Ground-state bootstrap of two planar rotors with ferromagnetic coupling

The angles φⱼ have period 2π, and nⱼ = −i ∂/∂φⱼ has no cut-off. H = 2n₁² + 2n₂² + V, with
  V = −3 cos(φ₁ − φ₂) + cos 3φ₁ − 4 cos 3φ₂.
Bound the ground energy E₀ on both sides.

Bounds are rounded outwards (lower ones down, upper ones up). Gaps and growth factors come from the printed numbers.

The ground state is invariant under (φ₁, φ₂) → (−φ₁, −φ₂). For an angle θ, write i[H, θ] = 2κm with [θ, m] = i, and V′ = i[m, V]. The stationarity of m sin tθ is the recursion 2κt⟨m cos tθ m⟩ = ⟨V′ sin tθ⟩ − ½κt³⟨cos tθ⟩. For instance, at t = 1:
  θ = 3φ₁: κ = 18, m = (1/3)n₁, V′ = sin(φ₁ − φ₂) − sin 3φ₁
    ⟨m cos θ m⟩ = (−1 − 18⟨cos 3φ₁⟩ + ⟨cos(2φ₁ + φ₂)⟩ − ⟨cos(4φ₁ − φ₂)⟩ + ⟨cos 6φ₁⟩)/72
  θ = φ₁ − φ₂: κ = 4, m = 0.5n₁ − 0.5n₂, V′ = 3 sin(φ₁ − φ₂) − 1.5 sin 3φ₁ − 6 sin 3φ₂
    ⟨m cos θ m⟩ = (6 − 8⟨cos(φ₁ − φ₂)⟩ − 3⟨cos(2φ₁ + φ₂)⟩ + 12⟨cos(φ₁ + 2φ₂)⟩ − 6⟨cos(2φ₁ − 2φ₂)⟩ + 3⟨cos(4φ₁ − φ₂)⟩ − 12⟨cos(φ₁ − 4φ₂)⟩)/32
  θ = 3φ₂: κ = 18, m = (1/3)n₂, V′ = −sin(φ₁ − φ₂) + 4 sin 3φ₂
    ⟨m cos θ m⟩ = (4 + ⟨cos(φ₁ + 2φ₂)⟩ − 18⟨cos 3φ₂⟩ − ⟨cos(φ₁ − 4φ₂)⟩ − 4⟨cos 6φ₂⟩)/72

For a real periodic F, H is the local energy ε = (H exp F)/exp F plus a positive form in the operators ∂ⱼ − ∂ⱼF. Take
  F = 0.32 cos(φ₁ − φ₂) − 0.04 cos 3φ₁ + 0.18 cos 3φ₂
  ∂₁F = −0.32 sin(φ₁ − φ₂) + 0.12 sin 3φ₁
  ∂₂F = 0.32 sin(φ₁ − φ₂) − 0.54 sin 3φ₂
  ε = −0.5108 − 1.72 cos(φ₁ − φ₂) + 0.28 cos 3φ₁ + 0.0768 cos(2φ₁ + φ₂) − 0.3456 cos(φ₁ + 2φ₂) − 0.76 cos 3φ₂ + 0.2048 cos(2φ₁ − 2φ₂) − 0.0768 cos(4φ₁ − φ₂) + 0.3456 cos(φ₁ − 4φ₂) + 0.0144 cos 6φ₁ + 0.2916 cos 6φ₂
A sum of squares proves ε ≥ −2.6, so E₀ ≥ −2.6.

At level L, an operator O combines products of up to L of V's exponentials, and of up to L − 1 with one nⱼ. Every state has ⟨O†O⟩ ≥ 0, and the ground state is stationary and has ⟨O†[H, O]⟩ ≥ 0 too. The least and greatest ⟨H⟩ that they allow bound E₀, by exactly checked semidefinite duals. The gap is from the lower bound to the best trial energy, relative to the energy gained from V, −E₀ ≈ 1.42.

L | operators | lower, from ⟨O†O⟩ alone | lower | upper | gap | seconds
1 | 9 | −2.50 | −1.81 | none | 0.27 | 0.1
2 | 39 | −1.442 | −1.4258 | 5.69 | 0.0014 | 0.8
3 | 105 | −1.42386 | −1.42375405 | 1.51 | 2.1×10⁻⁸ | 13

Trial states give E₀ ≤ −0.78 (a product state) and E₀ ≤ −1.42375402 (all |nⱼ| ≤ 15). With constraints left out at level 2:

restriction | lower | distance from the best trial energy grows by
no exponential multiplies an nⱼ | −1.459 | ×17
only multiples of one term's angle | −1.442 | ×8.9
⟨O†[H, O]⟩ ≥ 0 only at level 1, stationarity kept | −1.435 | ×5.5
no new operator uses 3φ₁ | −1.443 | ×9.4
no new operator uses 3φ₂ | −1.53 | ×52

The constraints bound other means too. The last two columns are uncertified.

mean of | certified at level 2, with ⟨H⟩ ≤ the trial energy | an optimum of ⟨O†O⟩ ≥ 0 at level 1 | product state
cos(φ₁ − φ₂) | [0.536, 0.553] | 0.66 | 0.43
cos 3φ₁ | [−0.0504, −0.0445] | −0.31 | −0.031
cos 3φ₂ | [0.221, 0.235] | 0.39 | 0.26
n₁² | [0.182, 0.198] | 0.25 | 0.24
n₁n₂ | [−0.164, −0.150] | −0.081 | 0 within 10⁻⁴
n₂² | [0.381, 0.410] | 0.42 | 0.56

Second-order perturbation theory gives −1.597, which is provably too low.